Local energies of the spin-½ Ising–Heisenberg comb with a field along z

Each cell n ∈ ℤ has spins aₙ and bₙ of length ½ (ħ = 1), and

H = Σₙ [aₙ·aₙ₊₁ + aᶻₙbᶻₙ − 0.75 (aᶻₙ + bᶻₙ)].

Bound the ground-state energy per cell, e, by Barta's inequality with Jastrow functions.

Bounds are rounded outwards (lower ones down, upper ones and ⟨H⟩ up), but a fraction's decimal after ≈ is rounded to the nearest. Gaps come from the printed bounds.

Turning a₁, a₃, … by π about z leaves no positive off-diagonal element. The ground state is then nonnegative, so for any ψ > 0, e is an average of the local energy Hψ/ψ per cell over configurations, and at least its minimum. A pattern lists the sites in the order a₁, b₁, a₂, … and repeats.

For ψ = 1 the local energy is −0.25 on ↑↑, 0 on ↑↓, 1.25 on ↓↓, −0.125 on ↑↑↑↓, −1.125 on ↑↑↓↑, −1 on ↑↓↓↑ and −5/6 on ↑↑↑↑↓↑, and a search of all patterns finds nothing lower than −1.125.

For ψ = Πₙ u^(2 aᶻₙaᶻₙ₊₁), lowering aᶻₙ and raising aᶻₙ₊₁ multiplies ψ by u^(−2aᶻₙ₋₁ + 2aᶻₙ₊₂) (with the values before the move).

pattern | local energy | at u = 5/7
↑↑ | −0.25 | −0.2500
↑↓ | 0 | 0.0000
↓↓ | 1.25 | 1.2500
↑↑↑↓ | −0.125 | −0.1250
↑↑↓↑ | −0.625 − 0.5u² | −0.8801
↑↑↑↑↓↑ | −5/6 | −0.8333
↑↑↑↑↓↑↓↑ | −0.375 − 0.25u⁻² | −0.8650

Each piece of the local energy depends on at most seven consecutive spins, so a configuration is a path through overlapping words, and the lowest is a cycle. The table shows a few, including the lowest from a search of them all, the pattern ↑↑↓↑, so e ≥ −345/392 ≈ −0.8801.

For ψ = Πₙ u^(2 aᶻₙaᶻₙ₊₁) v^(2 aᶻₙaᶻₙ₊₂) w^(2 aᶻₙaᶻₙ₊₃), lowering aᶻₙ and raising aᶻₙ₊₁ multiplies ψ by u^(−2aᶻₙ₋₁ + 2aᶻₙ₊₂) v^(−2aᶻₙ₋₂ + 2aᶻₙ₋₁ − 2aᶻₙ₊₂ + 2aᶻₙ₊₃) w^(−2aᶻₙ₋₃ + 2aᶻₙ₋₂ − 2aᶻₙ₊₃ + 2aᶻₙ₊₄).

pattern | local energy | at u = 1/2, v = 13/16, w = 14/15
↑↑ | −0.25 | −0.2500
↑↓ | 0 | 0.0000
↓↓ | 1.25 | 1.2500
↑↑↑↓ | −0.125 | −0.1250
↑↑↓↑ | −0.625 − 0.5u²v⁻⁴w⁴ | −0.8427
↑↑↑↑↓↑ | −0.5 − (1/3)v²w⁻⁴ | −0.7900
↑↑↑↑↓↑↑↑↓↑↓↑ | −0.625 − (1/12)(u⁻²v⁴w⁻⁴ + u²w⁻⁴) | −0.8439

With words of 15 spins, the search finds no cycle below the pattern ↑↑↑↑↓↑↑↑↓↑↓↑, so e ≥ −0.8439.

A matrix-product state of bond dimension 32 gives e ≤ −0.821. Each row below optimizes one factor for every product of z components of its type, but for the conserved total, whose factor affects only ⟨H⟩ and is tuned for that. Distances count places in the order above. The factors printed above were simplified, so a row of the same type can do better. A gap is the distance to −0.821 as a fraction of |e| ≈ 0.821.

products | factors | e ≥ | gap | some lowest patterns | ⟨H⟩ in ψ | time without ⟨H⟩
one site | 1 | −1.125 | 37% | ↑↑↓↑ | −0.437 | 0.01 s
pairs, distance ≤ 1 | 3 | −1.125 | 37% | ↑↑↓↑ | −0.437 | 0.01 s
pairs, distance ≤ 2 | 5 | −0.87501 | 6.6% | ↑↑↓↑, ↑↑↑↑↓↑↓↑ | −0.583 | 0.01 s
pairs, distance ≤ 3 | 7 | −0.87501 | 6.6% | ↑↑↓↑, ↑↑↑↑↓↑↓↑ | −0.583 | 0.01 s
pairs, distance ≤ 4 | 9 | −0.87501 | 6.6% | ↑↑↓↑, ↑↑↑↑↓↑, ↑↑↑↑↓↑↓↑ | −0.530 | 0.04 s
pairs, distance ≤ 5 | 11 | −0.87501 | 6.6% | ↑↑↓↑, ↑↑↑↑↓↑, ↑↑↑↑↓↑↓↑ | −0.530 | 0.2 s
pairs, distance ≤ 6 | 13 | −0.843 | 2.7% | ↑↑↓↑, ↑↑↑↑↓↑↑↑↓↑↓↑, ↑↑↑↑↓↑↓↑↑↑↓↑ | not computed | 0.9 s
degree ≤ 4, distance ≤ 2 | 7 | −0.87501 | 6.6% | ↑↑↓↑, ↑↑↑↑↓↑↓↑ | −0.562 | 0.02 s
degree ≤ 4, distance ≤ 3 | 15 | −0.87501 | 6.6% | ↑↑↓↑, ↑↓↓↑, ↑↑↑↑↓↑↓↑ | −0.543 | 0.03 s

So local energies and that state give −0.843 ≤ e ≤ −0.821. The lower bound comes from the optimized factors of the row “pairs, distance ≤ 6”, by a separate certificate that is not printed. For comparison, locally translation-invariant density matrices on eight spins give e ≥ −0.87501 (0.3 s), a gap of 0.05401, which is 2.5 times wider than the 0.022 of local energies.